Cutting a C₂₁H₁₅ radical with four hexagons into fragments: lower bounds in the Hubbard model

The molecule is C₂₁H₁₅, with the SMILES [CH2]C=Cc1ccc2ccc3ccc4ccccc4c3c2c1. Its 21 carbons, numbered in that order, have one π orbital each, and the 24 bonds are 1–2–…–21, 4–21, 7–20, 10–19 and 13–18. The Hamiltonian is H = −t Σ hᵢⱼ + U Σ nᵢ↑nᵢ↓, where hᵢⱼ = Σσ (c†ᵢσ cⱼσ + h.c.) hops along a bond. Here t = 1 and U = 12, so energies are in units of t.

We bound E₀, the lowest energy of this finite lattice model with 21 π electrons, using interacting pieces of at most six atoms.

Bounds are rounded outwards (lower ones down, upper ones up). Gaps and percentages come from the printed numbers.

From above, the best determinant found gives −3.961 and a matrix-product state of bond dimension 300 gives E₀ ≤ −5.181, with a hopping energy of −10.1. For a lower bound, put xᵢ = nᵢ − 1 and qᵢ = xᵢ²/2. Since Σxᵢ = 0, the on-site terms equal 12Σqᵢ. If H is cut into pieces, E₀ is at least the sum of their lowest eigenvalues, each taken over all electron numbers N and spins S (Anderson's bound).

Start with the hexagons with linking pieces. A linking piece is a bond that those rings miss, with its neighbours if that makes at most six. Each term is shared equally among those of the six pieces that contain it. Like pieces share a row.

piece | how many | N, S | energy ≥
−h₁₂ − (1/2)(h₂₃ + h₃₄) + 12q₁ + 6(q₂ + q₃) + 4q₄ | 1 | 4, 0 | −0.667
−(1/2)(h₂₃ + h₃₄ + h₄₅ + h₄,₂₁) + 6(q₂ + q₃ + q₅ + q₂₁) + 4q₄ | 1 | 5, 1/2 | −0.520
−(1/2)(h₄₅ + h₄,₂₁ + h₇,₂₀) − (h₅₆ + h₆₇ + h₂₀,₂₁) + 4q₄ + 6(q₅ + q₇ + q₂₀ + q₂₁) + 12q₆ | 1 | 6, 0 | −1.527
−(h₇₈ + h₈₉ + h₉,₁₀ + h₁₉,₂₀) − (1/2)(h₇,₂₀ + h₁₀,₁₉) + 6(q₇ + q₁₀ + q₁₉ + q₂₀) + 12(q₈ + q₉) | 2 | 6, 0 | −1.667
−(h₁₃,₁₄ + h₁₄,₁₅ + h₁₅,₁₆ + h₁₆,₁₇ + h₁₇,₁₈) − (1/2)h₁₃,₁₈ + 6(q₁₃ + q₁₈) + 12(q₁₄ + q₁₅ + q₁₆ + q₁₇) | 1 | 6, 0 | −1.472

So E₀ ≥ −0.667 − 0.520 − 1.527 − 2×1.667 − 1.472 = −7.520. The pieces' ground states disagree: ⟨h₃₄⟩ is 0.36 in {2, 3, 4, 5, 21} but 0.73 in {1, 2, 3, 4} (the trial state has 0.40), and ⟨q₂₁⟩ is 0.013 in {2, 3, 4, 5, 21} but 0.048 in {4, 5, 6, 7, 20, 21} (the trial state has 0.017). Moving a little of a term to the piece where it contributes the higher energy raises the sum.

The next table tunes the shares, then adds a free-electron piece that spans the whole graph (its minimum is −Σ|one-electron levels|), and then lets overlapping pieces trade terms Sᵢ·Sⱼ, xᵢxⱼ and longer hops that cancel in the sum. A piece that lies inside a larger one is dropped.

pieces | how many | atoms in each | equal | tuned | free piece | trades | gap/hopping energy | seconds
bonds | 24 | 2 | −16.53 | −16.22 | −16.00 | −16.00 | 107% | 4.4
stars (an atom and its neighbours) | 20 | 3–4 | −8.91 | −6.48 | −6.48 | −6.40 | 12% | 14
connected triples | 34 | 3 | −9.93 | −7.83 | −7.83 | −7.77 | 26% | 22
hexagons with linking pieces | 6 | 4–6 | −7.52 | −6.97 | −6.97 | −6.93 | 17% | 21
connected sets of four | 56 | 4 | −9.49 | −6.21 | −6.21 | −5.97 | 7.8% | 180
bonds with all their neighbours | 23 | 4–6 | −8.34 | −5.89 | −5.89 | −5.71 | 5.2% | 110

For the bonds with all their neighbours, the three steps remove 78%, 0% and 6% of the equal shares' gap. The stars end above the hexagons with linking pieces, although the latter have up to six atoms.

Here is a whole certificate on the hexagons with linking pieces, with the shares from the column “tuned” rounded. A piece's slack is its mean in the trial state less its bound.

piece | copies | N, S | energy ≥ | slack
−h₁₂ − 0.8h₂₃ − 0.2h₃₄ + 12q₁ + 11.8q₂ + 5.1q₃ − 0.1q₄ | 1 | 3, 1/2 or 5, 1/2 | −0.532 | 0.036
−0.2h₂₃ − 0.8h₃₄ − 0.6h₄₅ − 0.5h₄,₂₁ + 0.2q₂ + 6.9q₃ + 12.3q₄ + 1.6q₅ | 1 | 5, 1/2 | −0.473 | 0.077
−0.4(h₄₅ + h₇,₂₀) − 0.5h₄,₂₁ − (h₅₆ + h₆₇ + h₂₀,₂₁) − 0.2q₄ + 10.4q₅ + 12(q₆ + q₂₁) + 5.6q₇ + 3.9q₂₀ | 1 | 6, 0 | −1.288 | 0.288
−(h₇₈ + h₈₉ + h₉,₁₀ + h₁₉,₂₀) − 0.6h₇,₂₀ − 0.5h₁₀,₁₉ + 6.4q₇ + 12(q₈ + q₉) + 6q₁₀ + 6.5q₁₉ + 8.1q₂₀ | 1 | 6, 0 | −1.576 | 0.574
−(h₁₀,₁₁ + h₁₁,₁₂ + h₁₂,₁₃ + h₁₈,₁₉) − 0.5h₁₀,₁₉ − 0.6h₁₃,₁₈ + 6q₁₀ + 12(q₁₁ + q₁₂) + 6.2q₁₃ + 9.2q₁₈ + 5.5q₁₉ | 1 | 6, 0 | −1.578 | 0.570
−(h₁₃,₁₄ + h₁₄,₁₅ + h₁₅,₁₆ + h₁₆,₁₇ + h₁₇,₁₈) − 0.4h₁₃,₁₈ + 5.8q₁₃ + 12(q₁₄ + q₁₅ + q₁₆ + q₁₇) + 2.8q₁₈ | 1 | 6, 0 | −1.544 | 0.265

So E₀ ≥ −0.532 − 0.473 − 1.288 − 1.576 − 1.578 − 1.544 = −6.991. The slacks add up to 1.810, which is this certificate's gap, and 32% of that lies in the piece on {7, 8, 9, 10, 19, 20}. The best entry in the table of all the cuts gives −5.71 ≤ E₀ ≤ −5.181.